Consistent marginals for the spin-(1, ½) Heisenberg cross-coupled ladder with four-spin exchange

Each cell n ∈ ℤ has spins aₙ and bₙ of lengths 1 and ½ (ħ = 1), and

H = Σₙ [aₙ·aₙ₊₁ + bₙ·bₙ₊₁ + 0.25 aₙ·bₙ + 1.5 (aₙ·bₙ₊₁ + bₙ·aₙ₊₁) − (aₙ·aₙ₊₁)(bₙ·bₙ₊₁)].

Bound the ground-state energy per cell, e, by requiring a cluster's density matrix to look translation invariant.

Gaps and percentages come from the printed, rounded numbers, unless stated otherwise.

On the consecutive sites a₁, b₁, a₂, b₂, a₃, b₃ (written a₁…b₃), sharing each term equally among its copies gives

K = (1/2) (a₁·a₂ + a₂·a₃ + b₁·b₂ + b₂·b₃) + (1/12) (a₁·b₁ + a₂·b₂ + a₃·b₃) + (3/4) (a₁·b₂ + a₂·b₃ + b₁·a₂ + b₂·a₃) − (1/2) [(a₁·a₂)(b₁·b₂) + (a₂·a₃)(b₂·b₃)],

whose translates add up to H. The lowest sectors of K begin at −3.176 for total spin ½ (13 multiplets), −4.06733 for 3/2 (17) and −2.160 for 5/2 (12). So e ≥ −4.0674 (bounds are verified and rounded outwards). Averaged over translations, the true state has the same reduced density matrix (marginal) on a₁…b₂ and a₂…b₃, and minimizing ⟨K⟩ under that condition raises the bound to −4.0466. To see what matters, each row below requires one more operator to have the same mean on all its copies in the cluster. Each was picked for its gain and simplicity, from up to 13 tried at that step.

operator | copies' means in the previous optimal density matrix | e ≥ | part of the full gain so far | lost if only this row is dropped (from unrounded values)
aₙ·bₙ₊₁ | −0.621, −0.695 | −4.0624 | 24% | 8%
bₙ·aₙ₊₁ | −0.71, −0.60 | −4.0491 | 88% | 8%
aₙ·bₙ | 0.498, 0.495, 0.498 | −4.0472 | 97% | 9%
{aₙ·aₙ₊₁, aₙ₊₁·bₙ} (anticommutator) | 1.430, 1.421 | −4.0472 | 97% | 1%
{bₙ·aₙ, aₙ·aₙ₊₁} (anticommutator) | −1.316, −1.319 | −4.0472 | 97% | 1%
{aₙ·aₙ₊₁, aₙ₊₁·bₙ₊₁} (anticommutator) | −1.319, −1.316 | −4.0469 | 99% | 1%

The multipliers of these conditions add terms that cancel between translates. Rounded, they give the certificate

K′ = 0.5 a₁·a₂ + 0.5 a₂·a₃ + 0.5 b₁·b₂ + 0.5 b₂·b₃ + 0.9 a₁·b₁ − 1.55 a₂·b₂ + 0.9 a₃·b₃ + 1.18 a₁·b₂ + 0.32 a₂·b₃ + 0.32 b₁·a₂ + 1.18 b₂·a₃ − 0.5 (a₁·a₂)(b₁·b₂) − 0.5 (a₂·a₃)(b₂·b₃) + 0.02 {a₁·a₂, a₂·b₁} − 0.02 {a₂·a₃, a₃·b₂} + 0.26 {b₁·a₁, a₁·a₂} − 0.26 {b₂·a₂, a₂·a₃} − 0.22 {a₁·a₂, a₂·b₂} + 0.22 {a₂·a₃, a₃·b₃}.

The lowest sectors of K′ begin at −4.037 for total spin ½, −4.04691 for 3/2 and −2.333 for 5/2. So e ≥ −4.0470. The last row's −4.0469 uses the multipliers before rounding, and the full −4.0466 uses all the conditions, in separate certificates.

Matrix-product states of bond dimension χ give e ≤ −3.290 (χ = 2), −3.680 (χ = 4), −3.740 (χ = 8), −3.756 (χ = 16) and −3.760 (χ = 32). The best product state found has −2.875, so the correlation energy is about 0.885. The table's three lower bounds impose no condition, equal means for the terms of H, and equal marginals. The gap from the third to −3.760 is given relative to the correlation energy.

best cluster tried of each length | states | no condition | terms of H | marginals | gap | time
a₁…a₃ | 108 | −4.516 | −4.390 | −4.385 | 71% | 0.07 s
a₁…b₃ | 216 | −4.0674 | −4.0472 | −4.0466 | 32% | 0.09 s
b₁…b₄ | 432 | −4.122 | −4.0472 | −4.046 | 32% | 0.1 s
a₁…b₄ | 1296 | −4.187 | −4.046 | −4.046 | 32% | 0.3 s
a₁…a₅ | 3888 | −4.018 | −3.944 | −3.886 | 14% | 7 s

Hence −3.886 ≤ e ≤ −3.760. The lower bound comes from the marginals on a₁…a₅, by a separate certificate that is not printed. On a₁…a₅, operators outside H close 32% of the gap left at −3.944.

uncertified mean (a selection) | optimum on 6 spins | on 9 | trial state
aₙ·aₙ₊₁ | −1.345 | −1.306 | −1.251
bₙ·bₙ₊₁ | −0.346 | −0.337 | −0.326
aₙ·bₙ | 0.497 | 0.497 | 0.497
aₙ·bₙ₊₁ | −0.647 | −0.617 | −0.617
bₙ·aₙ₊₁ | −0.647 | −0.630 | −0.617
(aₙ·aₙ₊₁)(bₙ·bₙ₊₁) | 0.539 | 0.495 | 0.458
{aₙ·aₙ₊₁, aₙ₊₁·bₙ} | 1.431 | 1.355 | 1.269
{bₙ·aₙ, aₙ·aₙ₊₁} | −1.318 | −1.281 | −1.241

The optimum has entropy 2.01 bits on a₁…b₃ but 2.35 on a₁…b₂, a drop that no translation-invariant state can have. On a₁…a₅ the drop is 0.46 bits.

With coefficient g on O = (aₙ·aₙ₊₁)(bₙ·bₙ₊₁), equal marginals within a₁…b₄ and freshly optimized trial states with χ ≤ 16 give:

g | e ≥ | e ≤ | product state | gap | ⟨O⟩ at the optimum | in the trial state
−0.25 | −3.673 | −3.441 | −2.688 | 31% | 0.453 | 0.382
−0.5 | −3.790 | −3.539 | −2.750 | 32% | 0.483 | 0.408
−1 | −4.046 | −3.756 | −2.875 | 33% | 0.537 | 0.453
−1.5 | −4.326 | −3.994 | −3.000 | 33% | 0.584 | 0.497
−2 | −4.629 | −4.251 | −3.125 | 34% | 0.624 | 0.532